Lowest level of a polyomino of 18 squares with hard, free and attractive walls

· A B · · · ·
C D E F G · ·
H I J K L M N
· O P Q · R ·

In the union of these 18 unit squares, a particle has the energy ∫|∇ψ|² + ∮αψ², so that ∂ψ/∂n + αψ = 0 on the boundary. Here α = −1.5 along the top of AB; α = 0 (free, or Neumann) along the top of C, the right of B and the left of R; and α = ∞ (hard, ψ = 0) on every other wall. Bound the lowest eigenvalue λ, in the continuum, and decide its sign. How does λ respond to a change of one wall?

Bounds are rounded outwards (lower ones down, upper ones up). Gaps come from the printed numbers.

Along a straight run of squares, the energy per unit probability is at least the lowest level of an interval with the same length and end coefficients.

direction | runs | length | α at the ends | level ≥
along x | AB | 2 | 0, ∞ | 0.616
along x | CDEFG | 5 | ∞, ∞ | 0.394
along x | HIJKLMN | 7 | ∞, ∞ | 0.201
along x | OPQ | 3 | ∞, ∞ | 1.096
along x | R | 1 | 0, ∞ | 2.467
along y | ADIO, BEJP | 4 | −1.5, ∞ | −2.250
along y | CH | 2 | 0, ∞ | 0.616
along y | FKQ | 3 | ∞, ∞ | 1.096
along y | GL, MR | 2 | ∞, ∞ | 2.467
along y | N | 1 | ∞, ∞ | 9.869

No square's two runs are cheaper than I's, so slicing gives λ ≥ −2.049.

From above, try a piecewise bilinear ψ with these corner values:

 ·  0 10 15  ·  ·  ·  ·
 0  0  2  0  0  0  ·  ·
 0  0  0  0  0  0  0  0
 0  0  0  0  0  0  0  0
 ·  0  0  0  0  0  0  ·

Summed over A to R, ∫|∇ψ|² = (376 + 856 + 0 + 16 + 16 + 0 + 0 + 0 + 0 + 0 + 0 + 0 + 0 + 0 + 0 + 0 + 0 + 0)/6 = 632/3 and ∫ψ² = (496 + 2056 + 0 + 16 + 16 + 0 + 0 + 0 + 0 + 0 + 0 + 0 + 0 + 0 + 0 + 0 + 0 + 0)/36 = 646/9. The integral of ψ² is 575/3 where α = −1.5. So λ ≤ −1383/1292 ≤ −1.070.

Hersch's method gives each shared edge its own number p, and adds p∫ψ² over that edge to the energy on one side and −p∫ψ² on the other, which changes nothing in total. Each square then separates into intervals with these Robin coefficients at their ends (α at walls), and λ is at least the lowest square's level. The table gives each interval's two coefficients and its ground state, with rounded constants and coordinates measured within the square, and adds up the exact levels, each rounded down.

square | x ends: ground state | y ends: ground state | level ≥
A | (∞, −0.75): sin(0.845x) | (1.2, −1.5): cosh(1.52y + 1.1) | 0.713 − 2.302 = −1.589
B | (0.75, 0): cos(0.771(1−x)) | (1.94, −1.5): sinh(1.48y + 1.0) | 0.594 − 2.188 = −1.594
C | (∞, −1.71): sinh(1.57x) | (1.3, 0): cos(0.943(1−y)) | −2.457 + 0.889 = −1.568
D | (1.71, −0.74): sinh(0.473x + 0.28) | (1.56, −1.2): sinh(1.17y + 0.97) | −0.225 − 1.362 = −1.587
E | (0.74, 2.53): sin(1.50(1−x) + 0.53) | (1.35, −1.94): cosh(1.95y + 0.85) | 2.238 − 3.820 = −1.582
F | (−2.53, 1.75): cosh(2.54(1−x) + 0.85) | (1.61, ∞): sin(2.20(1−y)) | −6.431 + 4.849 = −1.582
G | (−1.75, ∞): sinh(1.62(1−x)) | (−0.62, ∞): sin(1.03(1−y)) | −2.617 + 1.057 = −1.560
H | (∞, −1.2): sinh(0.790x) | (∞, −1.3): sinh(0.978y) | −0.625 − 0.956 = −1.581
I | (1.2, −0.03): cos(0.896x − 0.93) | (2, −1.56): sinh(1.54y + 1.0) | 0.802 − 2.377 = −1.575
J | (0.03, 0.17): cos(0.438x − 0.068) | (1.62, −1.35): sinh(1.33y + 1.2) | 0.192 − 1.774 = −1.582
K | (−0.17, 2.27): sin(0.990(1−x) + 0.41) | (1.89, −1.61): sinh(1.60y + 1.2) | 0.979 − 2.558 = −1.579
L | (−2.27, 2.63): sinh(2.27(1−x) + 1.3) | (∞, 0.62): sin(1.89y) | −5.137 + 3.564 = −1.573
M | (−2.63, 3.39): sinh(2.63(1−x) + 1.0) | (2.08, ∞): sin(2.30(1−y)) | −6.899 + 5.312 = −1.587
N | (−3.39, ∞): sinh(3.38(1−x)) | (∞, ∞): sin(πy) | −11.440 + 9.869 = −1.571
O | (∞, −0.18): sin(1.45x) | (∞, −2): sinh(1.92y) | 2.093 − 3.668 = −1.575
P | (0.18, 0.39): cos(0.731x − 0.24) | (∞, −1.62): sinh(1.45y) | 0.534 − 2.107 = −1.573
Q | (−0.39, ∞): sin(1.27(1−x)) | (∞, −1.89): sinh(1.79y) | 1.622 − 3.193 = −1.571
R | (0, ∞): cos(πx/2) | (∞, −2.08): sinh(2.01y) | 2.467 − 4.025 = −1.558

Hence λ ≥ −1.594, set by B. Subdividing tightens this. Each row below uses the optimal p on its grid for the lower bound, and Rayleigh–Ritz with piecewise biquadratic functions for the upper one. The best trial state's kinetic energy is 3.21. Graded parts grow as 1:3:5:… from both ends.

parts per side | numbers p | functions | lower | upper | gap/kinetic energy | time
1 | 24 | 56 | −1.592 | −1.444 | 4.6% | 9 ms
2 equal | 120 | 258 | −1.575 | −1.483 | 2.9% | 20 ms
4 graded | 528 | 1094 | −1.550 | −1.507 | 1.3% | 70 ms
8 graded | 2208 | 4494 | −1.535 | −1.515 | 0.62% | 0.2 s
16 graded | 9024 | 18206 | −1.5274 | −1.5192 | 0.26% | 1.1 s

The attraction pulls λ below zero, which the bilinear trial state is the first to prove.

With a single wall changed, the same two methods give these enclosures of λ, for seven of the 18 walls.

wall | α | lower | upper
top of AB | −1.5 → 0 | 1.101 | 1.131
left of R | 0 → ∞ | −1.530 | −1.518
right of B | 0 → ∞ | 0.1531 | 0.1562
top of C | 0 → ∞ | −1.529 | −1.517
bottom of L | ∞ → 0 | −1.530 | −1.518
bottom of H | ∞ → 0 | −1.530 | −1.518
right of G | ∞ → 0 | −1.530 | −1.518